The spectral gap from a supersymmetric partner

(a) On the line let W = −(1/2) tanh³x + 6 tanh x and H₋ = −d²/dx² + W² − W′. Bound the gap Δ above its ground state.
(b) As in (a), with W = −(3/2) tanh³x + 6 tanh x.
(c) As in (a), with W = −2 tanh³x + 6 tanh x.

Bounds are rounded outwards (lower ones down, upper ones up). Percentages come from the rounded numbers as printed.

(a) With Q = d/dx + W, H₋ = Q†Q annihilates the normalizable exp(−∫W). QQ† has the same spectrum without that zero, so Δ is the lowest level of H = QQ† = −d²/dx² + V, with V = W² + W′. Put t = tanh x ∈ (−1, 1), so that t′ = 1 − t² and V = t⁶/4 − 9t⁴/2 + 57t²/2 + 6, which tends to 121/4 on the left and 121/4 on the right.

The Bakry–Émery bound Δ ≥ inf 2W′ says nothing, as 2W′ = 3t⁴ − 15t² + 12 gets down to 0.

For real w(x), integrating ‖ψ′ + wψ‖² by parts gives H = A†A + U, with A = d/dx + w and U = V + w′ − w². As A†A ≥ 0, Δ ≥ inf U, and a number lies under U if the difference can be written with no negative term.

With w = at, U = t⁶/4 − 9t⁴/2 + (−a² − a + 57/2)t² + a + 6, and inf U is largest near a = 4.45. For w = 53t/12,
  w′ = 53/12 − 53t²/12 and w² = 2809t²/144
  U = t⁶/4 − 9t⁴/2 + 659t²/144 + 125/12
  U − 125/12 = t⁶/4 − 9t⁴/2 + 659t²/144 = t²(1 − t²)(17/4 − t²/4) + 47t²/144 ≥ 0
so Δ ≥ 125/12 > 10.416.

No orthogonality is needed for an upper bound on the partner. Take ψ = φ = sech⁵x, so that ψ′/φ = −5t. Averaging over the normalized φ², (n + 10)⟨tⁿ⁺¹⟩ = n⟨tⁿ⁻¹⟩, so ⟨t²⟩ = 1/11, ⟨t⁴⟩ = 3/143 and ⟨t⁶⟩ = 1/143. Then
  kinetic = ⟨25t²⟩ = 25/11
  potential = ⟨t⁶/4 − 9t⁴/2 + 57t²/2 + 6⟩ = 1/572 − 27/286 + 57/22 + 6 = 4861/572
and Δ ≤ 25/11 + 4861/572 = 6161/572 < 10.771.

So 10.416 ≤ Δ ≤ 10.771, a gap of 3.3% of Δ itself. Numerically (uncertified) Δ ≈ 10.7614. On the same scale the lower bound misses it by 3.2%, and the upper by 0.089%.

(b) Put t = tanh x ∈ (−1, 1), so that t′ = 1 − t² and V = 9t⁶/4 − 27t⁴/2 + 51t²/2 + 6, which tends to 81/4 on the left and 81/4 on the right.

The Bakry–Émery bound Δ ≥ inf 2W′ says nothing, as 2W′ = 9t⁴ − 21t² + 12 gets down to 0.

With w = at, U = 9t⁶/4 − 27t⁴/2 + (−a² − a + 51/2)t² + a + 6, and inf U is largest near a = 3.31. For w = 13t/4,
  w′ = 13/4 − 13t²/4 and w² = 169t²/16
  U = 9t⁶/4 − 27t⁴/2 + 187t²/16 + 37/4
  U − 37/4 = 9t⁶/4 − 27t⁴/2 + 187t²/16 = t²(1 − t²)(45/4 − 9t²/4) + 7t²/16 ≥ 0
so Δ ≥ 37/4 = 9.25.

With w = bt³ + at, U = (9/4 − b²)t⁶ − (2ab + 3b + 27/2)t⁴ + (−a² − a + 3b + 51/2)t² + a + 6, and inf U is largest near a = 4.22 and b = −1.13. For w = 211t/50 − 57t³/50,
  w′ = 171t⁴/50 − 191t²/25 + 211/50 and w² = 3249t⁶/2500 − 12027t⁴/1250 + 44521t²/2500
  U = 594t⁶/625 − 573t⁴/1250 + 129t²/2500 + 511/50
  U − 10219/1000 = (594/625)t²(t² − 1/4)² + (21/1250)(t² − 13/56)² + 53/560000 ≥ 0
so Δ ≥ 10219/1000 = 10.219.

Take ψ = φ = sech⁴x, so that ψ′/φ = −4t. Averaging over the normalized φ², (n + 8)⟨tⁿ⁺¹⟩ = n⟨tⁿ⁻¹⟩, so ⟨t²⟩ = 1/9, ⟨t⁴⟩ = 1/33 and ⟨t⁶⟩ = 5/429. Then
  kinetic = ⟨16t²⟩ = 16/9
  potential = ⟨9t⁶/4 − 27t⁴/2 + 51t²/2 + 6⟩ = 15/572 − 9/22 + 17/6 + 6 = 14501/1716
and Δ ≤ 16/9 + 14501/1716 = 52655/5148 < 10.2283.

So 10.2190 ≤ Δ ≤ 10.2283, a gap of 0.091% of Δ itself. Numerically (uncertified) Δ ≈ 10.22349. On the same scale the lower bounds 9.2500 and 10.2190 miss it by 9.5% and 0.044%, and the upper by 0.047%.

(c) Put t = tanh x ∈ (−1, 1), so that t′ = 1 − t² and V = 4t⁶ − 18t⁴ + 24t² + 6, which tends to 16 on the left and 16 on the right.

The Bakry–Émery bound Δ ≥ inf 2W′ says nothing, as 2W′ = 12t⁴ − 24t² + 12 gets down to 0.

With w = at, U = 4t⁶ − 18t⁴ + (−a² − a + 24)t² + a + 6, and inf U is largest near a = 2.70. For w = 8t/3,
  w′ = 8/3 − 8t²/3 and w² = 64t²/9
  U = 4t⁶ − 18t⁴ + 128t²/9 + 26/3
  U − 26/3 = 4t⁶ − 18t⁴ + 128t²/9 = t²(1 − t²)(14 − 4t²) + 2t²/9 ≥ 0
so Δ ≥ 26/3 > 8.6666.

With w = bt³ + at, U = (4 − b²)t⁶ − (2ab + 3b + 18)t⁴ + (−a² − a + 3b + 24)t² + a + 6, and inf U is largest near a = 3.90 and b = −1.58. For w = 39t/10 − 8t³/5,
  w′ = 24t⁴/5 − 87t²/10 + 39/10 and w² = 64t⁶/25 − 312t⁴/25 + 1521t²/100
  U = 36t⁶/25 − 18t⁴/25 + 9t²/100 + 99/10
  U − 99/10 = 36t⁶/25 − 18t⁴/25 + 9t²/100 = (36/25)t²(t² − 1/4)² ≥ 0
so Δ ≥ 99/10 = 9.9.

Take ψ = φ = (sech x)^(7/2), so that ψ′/φ = −7t/2. Averaging over the normalized φ², (n + 7)⟨tⁿ⁺¹⟩ = n⟨tⁿ⁻¹⟩, so ⟨t²⟩ = 1/8, ⟨t⁴⟩ = 3/80 and ⟨t⁶⟩ = 1/64. Then
  kinetic = ⟨49t²/4⟩ = 49/32
  potential = ⟨4t⁶ − 18t⁴ + 24t² + 6⟩ = 1/16 − 27/40 + 3 + 6 = 671/80
and Δ ≤ 49/32 + 671/80 = 1587/160 < 9.9188.

So 9.9000 ≤ Δ ≤ 9.9188, a gap of 0.19% of Δ itself. Numerically (uncertified) Δ ≈ 9.90856. On the same scale the lower bounds 8.6666 and 9.9000 miss it by 13% and 0.086%, and the upper by 0.10%.